Delsarte–Yudin bounds for 43 particles on the sphere S² with the logarithmic repulsion −ln r

N = 43 classical particles lie on the unit sphere in ℝ³, and r is the chord between two. The energy E sums −ln r over all 903 pairs, and E₀ is its minimum.

Bounds are rounded outwards (lower ones down, upper ones up). Gaps come from the printed bounds, and shares of the gap are rounded so that they add up.

With t = x·y = 1 − r²/2, a pair has f(t) = −½ ln(2 − 2t). The zonal polynomials of S² are P₁ = t, P₂ = (3t² − 1)/2, P₃ = (5t³ − 3t)/2, P₄ = (35t⁴ − 30t² + 3)/8, P₅ = (63t⁵ − 70t³ + 15t)/8, P₆ = (231t⁶ − 315t⁴ + 105t² − 5)/16, … By the addition theorem, each structure factor S_k = 1 + (2/43) Σ_pairs P_k(t) is a sum of squares. For h = Σ c_k P_k,
E = 924.5 c₀ − 21.5 h(1) + Σ_pairs (f − h) + 21.5 Σ_(k≥1) c_k S_k,
so E₀ ≥ 924.5 c₀ − 21.5 h(1) if h ≤ f and c₁, c₂, … ≥ 0.

Where should h touch f? The uniform moments are ⟨t^j⟩ = 0, 1/3, 0, 1/5, 0, 1/7, 0, 1/9, 0, … If S₁ to S_m vanished, a particle's 42 partners would have Σ t^j = 43⟨t^j⟩ − 1 = −1, 40/3, −1, 38/5, −1, 36/7, −1, 34/9, −1, … up to j = m. Rule m, the Gauss or Radau quadrature for these sums, puts w partners at each root t of a polynomial. As f's derivatives are nonnegative, its Hermite interpolant there is an h ≤ f. Each has c_k ≥ 0, and proves E₀ ≥ 21.5 Σ w f. The last column is the rule's own 1 + Σ w P_(m+1)(t), which no real configuration can make negative. The table skips some m, and its entries are calculated from the unrounded t and w.
m | polynomial | t (w) | f(t) | lower bound | S_(m+1)
1 | 42t + 1 | −0.024 (42) | −0.3583 | −324 | −20
2 | (t + 1)(123t − 37) | −1 (10.48), 0.301 (31.52) | −0.6931, −0.1677 | −269.9 | −22
3 | 117t² + 6t − 37 | −0.589 (20.93), 0.537 (21.07) | −0.5780, 0.03876 | −242.6 | −15
4 | (t + 1)(185t² − 62t − 37) | −1 (4.64), −0.310 (21.42), 0.645 (15.94) | −0.6931, −0.4816, 0.1714 | −232.3 | −15
5 | 170t³ + 15t² − 96t − 3 | −0.782 (11.57), −0.031 (18.54), 0.725 (11.9) | −0.6354, −0.3619, 0.2983 | −225.97 | −11
7 | 945t⁴ + 140t³ − 750t² − 60t + 69 | −0.867 (7.16), −0.368 (13.45), 0.286 (13.55), 0.800 (7.84) | −0.6587, −0.5031, −0.1780, 0.4588 | −221.40 | −8.4
9 | 1134t⁵ + 315t⁴ − 1120t³ − 210t² + 210t + 15 | −0.913 (4.72), −0.572 (9.57), −0.068 (11.51), 0.446 (10.08), 0.830 (6.12) | −0.6709, −0.5727, −0.3797, −0.05128, 0.5381 | −220.243 | −4.4
10 | (t + 1)(3003t⁵ − 105t⁴ − 2730t³ + 70t² + 455t − 5) | −1 (1.05), −0.827 (6.06), −0.460 (9.38), 0.011 (10.49), 0.478 (9.19), 0.834 (5.84) | −0.6931, −0.6479, −0.5360, −0.3411, −0.02187, 0.5507 | −220.132 | −0.91
11 | 1617t⁶ + 1386t⁵ − 1575t⁴ − 1260t³ + 315t² + 210t − 5 | −0.970 (1.89), −0.790 (5.9), −0.435 (9.09), 0.023 (10.25), 0.481 (9.07), 0.834 (5.81) | −0.6856, −0.6378, −0.5273, −0.3349, −0.01849, 0.5518 | −220.123 | 9.0
At m = 12, the rule has a root outside (−1, 1). Rule 11 has S₁₃ = 5.3, S₁₄ = −5.8, S₁₅ = 1.2, S₁₆ = −0.36, S₁₇ = 0.59.

For an explicit h of degree 5, round the nodes to −0.8, −0.8, 0, 0, 0.7, 0.7 (doubled where h is tangent). Calculated unrounded and shown to 5 decimals, f's divided differences are
order 0: −0.64047, −0.64047, −0.34657, −0.34657, 0.25541, 0.25541
order 1: 0.27778, 0.36737, 0.5, 0.85998, 1.66667
order 2: 0.11199, 0.16579, 0.51426, 1.15241
order 3: 0.06726, 0.23231, 0.91164
order 4: 0.11004, 0.45289
order 5: 0.22857
h = −0.64047 + 0.27778(t + 0.8) + 0.11199(t + 0.8)² + 0.06726(t + 0.8)²t + 0.11004(t + 0.8)²t² + 0.22857(t + 0.8)²t²(t − 0.7)
= −0.34657 + 0.5t + 0.18762t² + 0.1336t³ + 0.31575t⁴ + 0.22857t⁵
= −0.22088 + 0.67812 P₁ + 0.30551 P₂ + 0.15503 P₃ + 0.07217 P₄ + 0.02902 P₅.
Here f − h = (t + 0.8)²t²(t − 0.7)² f⁽⁶⁾(ξ)/720 ≥ 0, h(1) = 1.01897 and E₀ ≥ −226.2.

Rule 11 violates S₁₄ ≥ 0. Linear programs go further, with h ≤ f proved in interval arithmetic.
degree | k > 11 held at S_k ≈ 0 | nearest shells t (w) with w ≥ 0.01, uncertified | lower bound | next S_k ≤ −0.002 (k ≤ 32) | seconds
14 | 14 | 0.033 (9.89), 0.483 (9), 0.834 (5.8) | −220.121 | S₁₅ = −4.1 | 0.04
15 | 14, 15 | 0.079 (7.04), 0.486 (8.82), 0.834 (5.79) | −220.118 | S₁₆ = −2.9 | 0.04
16 | 14, 15, 16 | 0.229 (2.76), 0.495 (8.24), 0.835 (5.76) | −220.111 | S₁₇ = −1.9 | 0.05
17 | 13, 14, 15, 16, 17 | 0.328 (2.91), 0.507 (7.24), 0.835 (5.73) | −220.107 | S₁₈ = −1.4 | 0.05
32 | 13, 14, 15, 16, 17, 18, 19, 23, 27, 28, 29, 30 | 0.413 (4.86), 0.533 (4.71), 0.836 (5.7) | −220.1010 | – | 0.1

The best of 1000 numerical descents has, numerically, the point group C2v, 15 kinds of site and the Delaunay coordinations 5 (×12), 6 (×31), with t from −1 to 0.859. Its verified energy gives −220.1010 ≤ E₀ ≤ −220.0034. Random positions average −174.41, so the correlation energy (the amount that the upper bound saves) is 45.59. Relative to the correlation energy, the gap is 228% at degree 1, 109% at 2, 50% at 3, 27% at 4, 13% at 5, 3.1% at 7, 0.53% at 9, 0.28% at 10, 0.26% at 11, 0.26% at 14, 0.25% at 15, 0.24% at 16, 0.23% at 17 and 0.21% at 32.

Of the remaining gap of 0.0976, Σ (f − h) supplies 39.2% (all shares are uncertified, and from unrounded values). Here the trial's pairs are assigned to the relaxed optimum's nearest shell in t, for the first 7 of 12:
r | partners, relaxed | partners, trial | share of gap
0.573 | 5.70 | 5.72 | 35.6%
0.966 | 4.71 | 5.07 | 2.8%
1.083 | 4.86 | 4.79 | 0.2%
1.317 | 0.83 | 1.3 | under 0.1%
1.398 | 6.80 | 6.05 | under 0.1%
1.490 | 3.08 | 2.88 | under 0.1%
1.659 | 1.67 | 2.09 | under 0.1%
The S_k supply 60.8%, with 9.3% from those that the next table leaves out. Forbidding P_k at degree 32 adds the last column to the relative gap. A 0 means zero within the solvers' tolerance.
k | c_k | relaxed S_k | trial S_k | share of gap | loss
1 | 0.714 | 0 | 0 | 0% | 712%
2 | 0.360 | 0 | 7.2×10⁻⁶ | 0.1% | 194%
6 | 0.0505 | 0 | 0.013 | 14.6% | 10%
7 | 0.0280 | 0 | 0.014 | 8.3% | 5.1%
9 | 0.00552 | 0 | 0.021 | 2.5% | 0.96%
10 | 0.00146 | 0 | 0.23 | 7.4% | 0.18%
11 | 0 | 0.53 | 1.5 | 0% | 0
12 | 0 | 9.7 | 7.4 | 0% | 0
13 | 0.000445 | 0 | 0.47 | 4.6% | 0.0048%
14 | 0.000867 | 0 | 0.22 | 4.1% | 0.026%
15 | 0.000966 | 0 | 0.47 | 9.9% | 0.019%

No slack term can exceed the gap, so a ground state has every r ≥ 0.31 (by interval bounds on the last f − h; the trial's least is 0.531) and S₁ ≤ 0.0976/(21.5c₁) ≤ 0.0064, or |Σx| ≤ 0.53.